Onsager's bound for 30 line charges in a round harmonic trap

30 classical line charges (or point vortices) move in a plane: 10 of kind A (charge q = 1, stiffness s = 1) and 20 of kind B (charge q = 1, stiffness s = 6). A pair at distance r has the energy −qq′ ln r, and the trap gives each particle qsρ²/2, where ρ is its distance from the centre. Enclose the lowest energy E₀.

Bounds are rounded outwards (lower ones down, upper ones up). Percentage gaps come from the printed bounds.

Onsager's idea is to smear each charge over a disc of radius a. By Newton's theorem that can only lower the repulsions, and it adds the self-energy q²(1/8 − ½ ln a). The result is a charged fluid, whose energy is convex in its density, so it can't lie below the fluid's equilibrium.

The fluid. A layer that encloses the charge y balances at ρ² = y/s, and adds (y/2)(1 − ln(y/s)) per unit charge, whose integral is y²(3/8 − ¼ ln(y/s)). Stiffer kinds lie inside, with empty gaps between them.
kind | y | ρ | energy
B | 0 to 20 | 0 to 1.826 | 29.60
A | 20 to 30 | 4.472 to 5.477 | −278.20
The total is −248.60.

Smearing also raises a particle's trap energy by (1/4)qsa². The two costs are least at a² = q/s, when the disc has the fluid's density, and then total q²(3/8 − ½ ln a). The table uses the unrounded a.
kind | a | cost each | cost in all
A | 1 | 0.375 | 3.75
B | 0.4082 | 0.82294 | 16.46
Subtracting 20.21 gives E₀ ≥ −268.81.

The best of 300 numerical descents gives −268.81 ≤ E₀ ≤ −267.58. Its particles lie at these ρ:
kind | fluid | crystal | 2a | median distance to the nearest particle of any kind
A | 4.47–5.48 | 10 at 4.95 | 2.00 | 3.06
B | 0.00–1.83 | 1 at 0.001, 6 at 0.77, 13 at 1.44–1.51 | 0.82 | 0.70

Overlapping discs account for 1.4% of the gap (uncertified, from unrounded values): 36 BB pairs within 0.82, the closest at 0.69. The rest is the smeared crystal's energy above the fluid's. Relative to Σq² = 30, the gap is 4.1%. Other shapes, each at its best size, do no better:
smearing | lower bound | gap
hollow rings | −270.26 | 8.9%
Gaussian clouds | −269.39 | 6.0%
discs of one radius, 0.48 | −270.85 | 11%